Exact dimer ground states of the spin-½ cross-coupled ladder

Each cell n ∈ ℤ has spins aₙ and bₙ of length ½ (ħ = 1), in that order. With Tₙ = aₙ + bₙ,

H = D + λV, D = Σₙ 0.5 Tₙ², V = Σₙ [aₙ₊₁·Tₙ + bₙ₊₁·Tₙ].

Singlets on these dimers have energy 0. Bracket the range −λ₋ ≤ λ ≤ λ₊ in which no state is lower.

Bounds are rounded outwards (lower ones down, upper ones up), but values after ≈ are rounded to the nearest. Percentages come from the printed bounds.

If C is a spin, or a sum of spins, outside a dimer of total spin T, and has length at most ℓ, then −r T²/2 ≤ C·T ≤ ℓ T²/2, with r = 1 for ℓ = ½ and ℓ + 1 otherwise, the triplet being the worst case. H ≥ 0 as long as each dimer's term in D pays for its terms in λV.

For λ > 0, the terms of V, grouped by dimer, obey (aₙ₊₁ + bₙ₊₁)·Tₙ ≥ −2 Tₙ²/2, so λ₊ ≥ 1/2. H is also the sum of the translates of

0.125 T₁² + 0.25 T₂² + 0.125 T₃² + λ[0.5 a₂·T₁ + 0.5 a₃·T₂ + 0.5 b₂·T₁ + 0.5 b₃·T₂],

which on a₁…b₃ first turns negative at |λ| = 0.7500 for total spin 0, 2/3 for 1 and 2.0000 for 2 (and no sooner for any other), so λ₊ ≥ 2/3.

Any state with ⟨λV⟩ < 0 wins once |λ| > ⟨D⟩/|⟨V⟩|. Trial states that gained little or nothing are left out. As a product state that repeats every two cells, couple b₂ + a₄ (spin 1) with b₃ to total spin ½, pointing down, so that, for example, ⟨b₂·b₃⟩ = −1/2, ⟨bᶻ₂⟩ = −1/3 and ⟨bᶻ₃⟩ = 1/6; point a₁ up. Per cell this has ⟨D⟩ = 61/72 and ⟨V⟩ = −8/9, so λ₊ ≤ 61/64 ≈ 0.9531. The best state of a finite run, with singlets elsewhere, gives λ₊ ≤ 0.8611 on a₁…b₄ (total spin 0), 0.8577 on a₁…b₅ (1) and 0.8141 on a₁…b₆ (0). Matrix-product states of bond dimension χ give λ₊ ≤ 1.0000/1.3727 ≤ 0.7285 (χ = 4), 0.9999/1.3985 ≤ 0.715 (χ = 8) and 1.0000/1.4014 ≤ 0.7136 (χ = 16). Sharing each term among its copies in a cluster, equally or optimally, gives these lower bounds on λ₊:

best cluster tried of each length | equal shares | optimized | short of 0.7136 by | time
a₁…b₂ | 0.4999 | 0.4999 | 30% | 0.02 s
a₁…a₃ | 0.5819 | 0.585 | 18% | 0.02 s
a₁…b₃ | 0.666 | 2/3 | 6.6% | 0.02 s
b₁…b₄ | 0.666 | 0.666 | 6.7% | 0.02 s
a₁…b₄ | 0.645 | 0.666 | 6.7% | 0.04 s
a₁…a₅ | 0.658 | 0.679 | 4.8% | 0.07 s
a₁…b₅ | 0.686 | 0.696 | 2.5% | 0.2 s
b₁…b₆ | 0.686 | 0.696 | 2.5% | 0.5 s
a₁…b₆ | 0.678 | 0.696 | 2.5% | 3 s

So 0.696 ≤ λ₊ ≤ 0.7136. The lower bound comes from the row a₁…b₅, and the upper from the state with χ = 16, by separate certificates that are not printed.

For λ < 0, the terms of −V, grouped by dimer, obey −(aₙ₊₁ + bₙ₊₁)·Tₙ ≥ −Tₙ²/2, so λ₋ ≥ 1.

As a product state that repeats every cell, point a₁, b₁ up. Per cell this has ⟨D⟩ = 1 and ⟨V⟩ = 1, so λ₋ ≤ 1. So λ₋ = 1 exactly.